Delsarte–Yudin and Cohn–Woo three-point bounds for 17 axes on ℝP⁴ with the logarithmic repulsion −ln r

N = 17 undirected axes in ℝ⁵ act as classical particles. Two at an angle θ have the distance r = sin θ. The energy E sums −ln r over all 136 pairs, and E₀ is its minimum.

Bounds are rounded outwards (lower ones down, upper ones up). The percentages that pairs and triples leave or close come from the printed bounds.

With t = cos²θ, a pair has f(t) = −½ ln(1 − t). The zonal polynomials of ℝP⁴ are P₁ = (5t − 1)/4, P₂ = (21t² − 14t + 1)/8, P₃ = (429t³ − 495t² + 135t − 5)/64, P₄ = (2431t⁴ − 4004t³ + 2002t² − 308t + 7)/128, … By the addition theorem, each structure factor S_k = 1 + (2/17) Σ_pairs P_k(t) is a sum of squares. For h = Σ c_k P_k,
E = 144.5 c₀ − 8.5 h(1) + Σ_pairs (f − h) + 8.5 Σ_(k≥1) c_k S_k,
so E₀ ≥ 144.5 c₀ − 8.5 h(1) if h ≤ f and c₁, c₂, … ≥ 0.

Where should h touch f? The uniform moments are ⟨t^j⟩ = 1/5, 3/35, 1/21, … If S₁ to S_m vanished, a particle's 16 partners would have Σ t^j = 17⟨t^j⟩ − 1 = 12/5, 16/35, −4/21, … up to j = m. Rule m, the Gauss or Radau quadrature for these sums, puts w partners at each root t of a polynomial. As f's derivatives are nonnegative, its Hermite interpolant there is an h ≤ f. Each has c_k ≥ 0, and proves E₀ ≥ 8.5 Σ w f. The last column is the rule's own 1 + Σ w P_(m+1)(t), which no real configuration can make negative. All entries are calculated from the unrounded t and w.
m | polynomial | t (w) | f(t) | lower bound | S_(m+1)
1 | 20t − 3 | 3/20 (16) | 0.08126 | 11.051 | −0.26
2 | t(21t − 4) | 0 (3.4), 4/21 (12.6) | 0, 0.1057 | 11.3156 | 1.9
At m = 3, 21t² + 56t − 9 has a root outside (0, 1). Rule 2 has S₄ = 0.84, S₅ = 0.59, S₆ = 1.6, S₇ = 0.62, S₈ = 1.1, and nothing negative up to k = 14, so by duality those degrees add nothing.

For an explicit h of degree 2, round the nodes to 0, 0.2, 0.2 (doubled where h is tangent). Calculated unrounded and shown to 6 decimals, f's divided differences are
order 0: 0, 0.111572, 0.111572
order 1: 0.557859, 0.625
order 2: 0.335706
h = 0.557859t + 0.335706t(t − 0.2)
= 0.490718t + 0.335706t²
= 0.126918 + 0.571617 P₁ + 0.127888 P₂.
Here f − h = t(t − 0.2)² f⁽³⁾(ξ)/6 ≥ 0, h(1) = 0.826423 and E₀ ≥ 11.315.

Could real particles follow rule 2? Call its shells A, B. The polynomials ℓ_a = Σ ℓ_ak P_k that are 1 on shell a and 0 on the others are −0.05 − 4.2 P₁, 1.05 + 4.2 P₁. Sums of their products would be uniform averages, so a pair in shell c, at t, would carry 17 Σ ℓ_ak ℓ_bk P_k(t)/n_k − ℓ_a(1)δ_bc − ℓ_b(1)δ_ac triangles with the other sides a and b, where n_k = 1, 14 counts harmonics. The table uses the unrounded t and ℓ.
ab on c | Gram determinant (best signs) | count
AA on A | 1 | 3.188
AB on A | 0.81 | −0.788
BB on A | 0.619 | 13.388
AA on B | 0.81 | −0.213
AB on B | 0.619 | 3.613
BB on B | 0.595 | 7.988
The count is negative for AB on A and AA on B.

For three distinct particles x, y, z let u = x·y, v = x·z, p = y·z − uv and q = (1 − u²)(1 − v²). The zonal polynomials of the azimuths about x become Q₀ = 1, Q₁ = p, Q₂ = (4p² − q)/3, Q₃ = 2p³ − pq, Q₄ = (16p⁴ − 12p²q + q²)/5, Q₅ = (16p⁵ − 16p³q + 3pq²)/3, … Averaged over triples, for i, j of the parity of k, M_k[i, j] = 15⟨u^i v^j Q_k⟩ + ⟨u^(i+j) (1 − u²)^k⟩ is positive semidefinite, by the same addition theorem, and the Gram determinant requires q ≥ p². A semidefinite program adds this up to total degree D, and interval arithmetic verifies its bound (D = 24 lost precision and is left out).
D | moments | nearest shells t (w) with w > 0.06, uncertified | lower bound | seconds
8 | 14 | 0 (3.3), 0.17 (6.9), 0.21 (5.8) | 11.3181 | 0.3
12 | 33 | 0 (0.7), 0.03 (3.6), 0.2 (11.6), 0.26 (0.1) | 11.3225 | 0.6
16 | 63 | 0 (1.8), 0.05 (2.9), 0.2 (11.2) | 11.3227 | 4.3
20 | 107 | 0 (1.5), 0.05 (3.2), 0.2 (11.3) | no gain | 7.1

The best of 1000 numerical descents has, numerically, 6 kinds of site (4 + 4 + 4 + 2 + 2 + 1), with t from 0 to 0.310. Its verified energy gives 11.3227 ≤ E₀ ≤ 11.3536. Random positions average 19.065, so the correlation energy (the amount that the upper bound saves) is 7.711. Pairs alone leave 0.49% of the correlation energy. Triples close 6.6% of that at D = 8, 18.2% at D = 12, 18.7% at D = 16 and 18.7% at D = 20, leaving 0.40%.

At D = 12 the gain over pairs (uncertified) falls to under 1% without M₁, 8% without M₂ and under 1% without M₃. It stays above 95% without any one of q ≥ p², M₀, M₄ and M₅. These tests don't cover the other constraints. At D = 20, S₁ to S₄ are 0, 0.00051, 1.9, 0.77 in the relaxed optimum (where 0 means under 10⁻⁴) and 0.00022, 0.012, 1.9, 0.65 in the trial. On the trial, the certificate's slack comes from penalized triangles (43%), M₂ (16%), M₃ (13%), pairs off the contacts (10%), M₀ (6%), M₁ (6%) and smaller terms (6%). No pair's slack can exceed the gap, so interval bounds on it show that a ground state has every r ≥ 0.29.